Twelve neutrons in the 0j15/2 shell with a Gaussian force: bounds on the lowest I = 2 level

Twelve neutrons occupy one j = 15/2 orbit, a finite basis of 16 states. In MeV,
H = −2 n₀ − 1.78 n₂ − 1.39 n₄ − 1.01 n₆ − 0.71 n₈ − 0.51 n₁₀ − 0.36 n₁₂ − 0.21 n₁₄,
where n_J counts the pairs of angular momentum J = 0, 2, …, 14. The pair energies come, scaled and rounded, from an attraction ∝ exp(−r²/μ²) that acts only in even partial waves, with μ = 2 in units of the oscillator length. Bound E, the lowest of the four levels with total spin I = 2.

Bounds are rounded outwards (lower ones down, upper ones up), and the certificate's collected terms down. Gaps and percentages come from the printed numbers.

⟨H⟩ depends only on the mean n_J ≥ 0, so minimizing it under any conditions that every state obeys bounds E from below. There are 12·11/2 = 66 pairs, so E ≥ 66·(−2) = −132. Written as a sum over pairs, I² fixes X = 6 n₂ + 20 n₄ + 42 n₆ + 72 n₈ + 110 n₁₀ + 156 n₁₂ + 210 n₁₄ at I(I + 1) + 12·10·j(j + 1) = 6 + 7650 = 7656. These sum rules give −66.742, at n₀ ≈ 29.54 and n₁₄ ≈ 36.46.

The square of the rank-k multipole operator (k = 2, …, 15) can't be negative. Recoupled into pairs, it is G_k = 12 + 2 Σ R_k(J) n_J ≥ 0, with R_k(J) = −16{15/2 15/2 J; 15/2 15/2 k} (a 6j symbol). The four holes form pairs too. In a channel of w = 2J + 1 states, reordering the operators counts h_J = n_J + w(1 − 2·12/16) ≥ 0 of them, so n₀ ≥ 1/2, n₂ ≥ 5/2, n₄ ≥ 9/2, n₆ ≥ 13/2, n₈ ≥ 17/2, n₁₀ ≥ 21/2, n₁₂ ≥ 25/2 and n₁₄ ≥ 29/2. With v particles unpaired (the seniority), the quasi-spin Casimir gives n₀ = (12 − v)(6 − v)/32. The levels divide into 1 with v = 2 and 3 with v = 4, so n₀ ≤ 5/4.

Of these 23 inequalities the minimum violates 14. Each step imposes the violated one that raises the bound most. Only the closest runners-up are named, and bounds come from the unrounded minima.
1. G₃ = 12 − (881790 n₀ + 642694 n₂ + 194470 n₄ − 236642 n₆ − 400722 n₈ − 164970 n₁₀ + 294294 n₁₂ + 248430 n₁₄)/440895 is −67.6 there. Imposing G₃ ≥ 0 gives E ≥ −47.815, at n₀ ≈ 11.15, n₈ ≈ 27.99 and n₁₄ ≈ 26.86. In its place, G₁₅ (which was −47) would give −48.113, G₅ (which was −79) would give −54.596 and n₁₀ ≥ 21/2 would give −60.942.
2. Imposing n₁₂ ≥ 25/2 gives E ≥ −44.864, at n₀ ≈ 8.84, n₈ ≈ 26.61, n₁₂ = 25/2 and n₁₄ ≈ 18.05. In its place, n₁₀ ≥ 21/2 would give −46.780, G₁₅ (which was −11) would give −47.373 and G₅ (which was −49) would give −47.444.
3. Imposing n₁₀ ≥ 21/2 gives E ≥ −43.830, at n₀ ≈ 8.47, n₈ ≈ 19.57, n₁₀ = 21/2, n₁₂ = 25/2 and n₁₄ ≈ 14.96. In its place, G₇ (which was −15) would give −44.615.
4. G₁₃ ≈ 12 − 2 n₀ + 0.4471 n₂ + 0.474 n₄ − 0.7567 n₆ − 0.5047 n₈ − 0.0927 n₁₀ − 0.0054 n₁₂ − 0.0001 n₁₄ is −15.9 there. Imposing G₁₃ ≥ 0 gives E ≥ −43.626, at n₀ ≈ 2.51, n₂ ≈ 7.14, n₈ ≈ 18.09, n₁₀ = 21/2, n₁₂ = 25/2 and n₁₄ ≈ 15.27. In its place, n₄ ≥ 9/2 would give −43.643.
5. Imposing n₄ ≥ 9/2 gives E ≥ −43.544, at n₀ ≈ 3.23, n₂ ≈ 3.48, n₄ = 9/2, n₈ ≈ 16.20, n₁₀ = 21/2, n₁₂ = 25/2 and n₁₄ ≈ 15.59. In its place, G₁₅ (which was −3.1) would give −43.610.
6. Imposing n₀ ≤ 5/4 gives E ≥ −43.528, at n₀ = 5/4, n₂ ≈ 2.96, n₄ = 9/2, n₆ ≈ 12.84, n₈ ≈ 4.35, n₁₀ = 21/2, n₁₂ = 25/2 and n₁₄ ≈ 17.10. In its place, G₅ (which was −11) would give −43.533.
7. Imposing n₈ ≥ 17/2 gives E ≥ −43.509, at n₀ = 5/4, n₂ ≈ 4.02, n₄ = 9/2, n₆ ≈ 8.15, n₈ = 17/2, n₁₀ = 21/2, n₁₂ = 25/2 and n₁₄ ≈ 16.58. In its place, G₇ (which was −2.7) would give −43.513.
Now all 23 hold, and G₁₃ is no longer tight. For a certificate, subtract the conditions with rounded multipliers, collect terms, and give all 66 pairs the lowest coefficient:
H ≥ H − 0.2684 G₃ − 0.23 h₁₂ − 0.1003 h₁₀ − 0.02587 h₄ − 0.03533 (5/4 − n₀) − 0.004529 h₈ − 0.00652 (X − 7656)
≥ 50.73521 − 1.42787 n₀ − 1.42788 n₂ − 1.42789 n₄ − 1.42790 n₆ − 1.42792 n₈ − 1.42793 n₁₀ − 1.42797 n₁₂ − 1.42797 n₁₄
≥ 50.73521 − 66·1.42797 ≥ −43.511. The unrounded certificate, which isn't printed, proves the stronger −43.509.
Leaving out one group at a time, the linear program falls to −44.322 without the odd-rank G_k, to −44.039 without the hole pairs and to −43.523 without seniority, and can spare the even-rank G_k.

Trial states in this sector bound E from above. The one of seniority 2, with n_J ≈ 1.25, 3.55, 5.09, 7.13, 9.05, 10.96, 13.10, 15.87, gives E ≤ −43.162. One of greatest G₂, with n_J ≈ 1.02, 3.29, 5.80, 7.66, 8.71, 10.51, 12.50, 16.50, gives E ≤ −43.214. The best I = 2 vector in 83 determinants (10 ms), with n_J ≈ 1.14, 3.38, 5.57, 7.46, 8.86, 10.59, 12.62, 16.38, gives E ≤ −43.251. The best vector's excess of 0.260 MeV over −43.511 comes from the certificate's terms (multiplier times value in the unrounded state), led by 0.2684·0.691 for G₃ (71%), 0.23·0.124 for h₁₂ (11%), 0.02587·1.07 for h₄ (11%) and 0.1003·0.0910 for h₁₀ (4%).

For O of the form a†a†a† (T1) or a†a†a (T2), the three-body terms of O†O + OO† ≥ 0 cancel, which leaves 40 matrix conditions on the n_J, of size ≤ 8. Step 7 violates 18, above all T2 at rank 7/2. That one implies −102 n₀ − 31 n₂ + 110 n₄ − 26 n₆ + 45 n₈ + 27 n₁₀ − 11 n₁₂ − 35 n₁₄ ≥ 0, where step 7 has −21, and this cut alone gives −43.507. With all 40, a minimum (uncertified) has n_J ≈ 1.25, 3.36, 5.57, 7.53, 8.75, 10.50, 12.50, 16.54.
conditions | E ≥ | gap | time
sum rules | −66.742 | 1010% | <1 ms
linear program | −43.509 | 11% | 2 ms
+ T1 | −43.509 | 11% | 20 ms
+ T2 | −43.370 | 5.1% | 60 ms
Gaps to the upper bound are shares of the 2.325 MeV of binding below −40.926, the mean energy of all states. So −43.370 ≤ E ≤ −43.251 MeV, with the lower bound from the T2 row, whose own certificate isn't printed.

Nearby spins have these numbers of levels, two lower bounds and upper bound.
I | levels | linear program | + T1, T2 | E ≤
0 | 3 | −43.57 | −43.46 | −43.39
2 | 4 | −43.51 | −43.37 | −43.25
3 | 2 | −43.45 | −43.26 | −42.45
4 | 6 | −43.42 | −43.28 | −43.03
5 | 3 | −43.33 | −43.15 | −42.38
6 | 7 | −43.28 | −43.14 | −42.72
7 | 4 | −43.16 | −42.98 | −42.13
8 | 7 | −43.08 | −42.92 | −42.38
The ground state lies at or below −43.39. Run on all 23 possible spins, listed or not, the linear program leaves I ≤ 4 for it, the least bound among the rest being −43.33 at I = 5. Adding T1 and T2 proves that I = 0, the least bound among the rest being −43.37 at I = 2.